Onsager's lower bound for Ds²⁺

The darmstadtium ion Ds²⁺ has 108 electrons and a fixed nucleus, with H = Σᵢ(−½∇ᵢ² − 110/rᵢ) + W (continuum, nonrelativistic, atomic units), where W sums 1/rᵢⱼ over 5778 pairs. Bound its lowest energy E by replacing W with a one-electron potential.

Bounds are rounded outwards (lower ones down, upper ones up). Gaps and percentages come from the printed numbers.

The Hartree–Fock determinant [Rn] 5f¹⁴ 6d⁸ ³F gives E ≤ −39224. Its repulsion, 14503, is a spherical Hartree energy of 15081 less X = 578 for exchange and self-interaction. Dropping W leaves hydrogenic shells with 2, 8, 18, 32 and 48 electrons, so E ≥ −110²(2/2 + 8/8 + 18/18 + 32/32 + 48/50) = −60016.

Smear each electron into a unit cloud ∝ exp(−|x − xᵢ|²/s²). By Newton's theorem two clouds repel by at most 1/rᵢⱼ, and the 108 clouds minus any screening charge σ have positive Coulomb energy, a square that we drop. If σ is a sum of Gaussians with charges q and radii a,

W ≥ Σᵢu(rᵢ) − D,  u(r) = Σq erf(r/√(a² + s²))/r − 1/(√(2π)s),  D = ΣΣqq′/√(π(a² + a′²)).

The electrons are now independent, so E is at least the sum of the 108 lowest levels of −½∇² − 110/r + u, less D. One Gaussian, with q = 81, a = 0.2 and s = 0.05, makes u = 81 erf(r/√0.0425)/r − 1/(0.05√(2π)) and D = 81²/(0.2√(2π)) ≤ 13087.31. Sturm counts bound the levels from below, per electron: 1s² −5615.50, 2s² −1088.83, 2p⁶ −1085.55, 3s² −290.32, 3p⁶ −284.15, 3d¹⁰ −271.17, 4s² −85.52, 4p⁶ −79.67, 4d¹⁰ −67.03, 4f¹⁴ −45.14, 5s² −44.11, 5p⁶ −41.70, 5d¹⁰ −36.96, 5f¹⁴ −30.15, 6s² −29.39, 6p⁶ −28.22, 6d⁸ −25.93, so E ≥ −28436.18 − 13087.31 ≥ −41524.

Mean radii run from 0.014 to 1.7, so let each electron take, at each r, the allowed s that makes u largest. Each row refits the parameters (the first four rows start from the later ones), and its gap is measured from −39224.

Gaussians in σ | total charge | allowed widths | E ≥ | gap | gap/X | seconds
1 | 81 | 0.05 | −41524 | 2300 | 3.98 | 0.6
6 | 107.7 | 0.039 | −40534 | 1310 | 2.27 | 0.8
6 | 107.6 | 0.023, 0.087 | −40049 | 825 | 1.43 | 0.9
6 | 107.5 | 0.018, 0.048, 0.15 | −39917 | 693 | 1.20 | 1
1 | 79.8 | all | −41115 | 1891 | 3.27 | 0.4
2 | 96.8 | all | −39998 | 774 | 1.34 | 0.5
3 | 103.7 | all | −39819 | 595 | 1.03 | 1
4 | 105.6 | all | −39794 | 570 | 0.986 | 2
5 | 107.9 | all | −39789 | 565 | 0.978 | 2
6 | 107.8 | all | −39787 | 563 | 0.974 | 2

Of the first row's gap, more Gaussians alone remove 43%, free widths alone 18%, and both 76%.

With the single width 0.039, (q, a) = (0.8, 0.037), (3.9, 0.047), (13.4, 0.078), (33.7, 0.19), (36.6, 0.51), (19.3, 1.3) gives D ≤ 14284.60 and, per electron, the lower bounds 1s² −5508.75, 2s² −1015.63, 2p⁶ −1003.38, 3s² −274.80, 3p⁶ −263.86, 3d¹⁰ −239.11, 4s² −82.56, 4p⁶ −76.56, 4d¹⁰ −63.99, 4f¹⁴ −45.02, 5s² −27.29, 5p⁶ −24.62, 5d¹⁰ −19.44, 6s² −13.02, 5f¹⁴ −12.75, 6p⁶ −12.16, 6d⁸ −10.85, so E ≥ −26248.56 − 14284.60 ≥ −40534.

The last row's (q, a) = (1.6, 0.013), (4.8, 0.034), (12.8, 0.08), (32.1, 0.19), (37.1, 0.5), (19.4, 1.2) gives D ≤ 14985.77 (the unrounded sum of self-energies near 78.6, 270, 817, 2164, 1098, 125 and cross terms near 238, 285, 304, 134, 29.2, 798, 901, 401, 87.5, 2249, 1058, 233, 2512, 578, 625). At a few radii, with one term for each Gaussian and the smeared electron's self-energy last, adding the terms as rounded:

r | best s | u(r) | screened charge 110 − ru
0.01 | 0.0097 | 99 + 149 + 178 + 190 + 84 + 18 − 41 = 677 | 103.2
0.03 | 0.015 | 52 + 119 + 170 + 188 + 84 + 18 − 27 = 604 | 91.9
0.1 | 0.033 | 16.0 + 47.9 + 114.9 + 172.3 + 82.4 + 18.2 − 12.1 = 439.6 | 66.0
0.3 | 0.081 | 5.3 + 16.0 + 42.7 + 102.7 + 73.9 + 17.8 − 4.9 = 253.5 | 34.0
1 | 0.29 | 1.60 + 4.80 + 12.80 + 32.10 + 36.57 + 14.51 − 1.38 = 101.00 | 9.0
3 | 1.1 | 0.53 + 1.60 + 4.27 + 10.70 + 12.36 + 6.41 − 0.36 = 35.51 | 3.5

Its lowest levels, beside those of the bare nucleus:

subshell | electrons | −110²/2n² | level ≥ | running sum
1s | 2 | −6050 | −5387.23 | −10774.46
2s | 2 | −1513 | −976.60 | −12727.66
2p | 6 | −1513 | −952.66 | −18443.62
3s | 2 | −672 | −264.38 | −18972.38
3p | 6 | −672 | −251.75 | −20482.88
3d | 10 | −672 | −227.60 | −22758.88
4s | 2 | −378 | −75.34 | −22909.56
4p | 6 | −378 | −69.02 | −23323.68
4d | 10 | −378 | −56.96 | −23893.28
4f | 14 | −378 | −39.88 | −24451.60
5s | 2 | −242 | −19.12 | −24489.84
5p | 6 | −242 | −16.33 | −24587.82
5d | 10 | −242 | −11.20 | −24699.82
5f | 14 | −242 | −4.59 | −24764.08
6s | 2 | −168 | −3.88 | −24771.84
6p | 6 | −168 | −2.94 | −24789.48
6d | 8 | −168 | −1.45 | −24801.08

So E ≥ −24801.08 − 14985.77 ≥ −39787, and the gap of 563 is 1.4% of the upper bound's size and 3.9% of the repulsion. Deleting each Gaussian in turn, without refitting, costs 81, 364, 1377, 3784, 1688 and 147.

Evaluating each step in the determinant splits the gap (uncertified):

source | first row | last row
smearing | 837 | 244
square: clouds about their spherical mean | 507 | 314
square: that mean minus σ | 808 | 2
the rest: orbital relaxation, mesh and rounding | 148 | 3

The hole energy, u minus the potential of σ, stands in for exchange. Per electron:

orbital | ⟨r⟩ | s there | exchange | hole energy | ratio
1s | 0.014 | 0.011 | −38.9 | −59.5 | 1.5
2s | 0.057 | 0.023 | −16.6 | −28.6 | 1.7
2p | 0.048 | 0.021 | −16.5 | −31.7 | 1.9
3s | 0.14 | 0.043 | −8.79 | −15.8 | 1.8
3p | 0.13 | 0.040 | −8.67 | −16.7 | 1.9
3d | 0.11 | 0.036 | −8.55 | −17.6 | 2.1
4s | 0.29 | 0.078 | −4.84 | −8.85 | 1.8
4p | 0.29 | 0.078 | −4.69 | −9.05 | 1.9
4d | 0.28 | 0.076 | −4.44 | −9.20 | 2.1
4f | 0.26 | 0.071 | −4.09 | −9.34 | 2.3
5s | 0.57 | 0.15 | −2.54 | −4.70 | 1.9
5p | 0.58 | 0.16 | −2.39 | −4.63 | 1.9
5d | 0.62 | 0.17 | −2.09 | −4.37 | 2.1
5f | 0.72 | 0.19 | −1.55 | −3.76 | 2.4
6s | 1.2 | 0.36 | −0.958 | −1.98 | 2.1
6p | 1.3 | 0.40 | −0.825 | −1.80 | 2.2
6d | 1.7 | 0.55 | −0.557 | −1.34 | 2.4

Summed over the determinant's electrons, hole energies overshoot exchange by 41, 115, 153, 155, 72 and 14 in shells n = 1, 2, 3, 4, 5 and 6. The gap is 485 times the 6d orbital's binding energy, 1.16, far too coarse for ionization energies.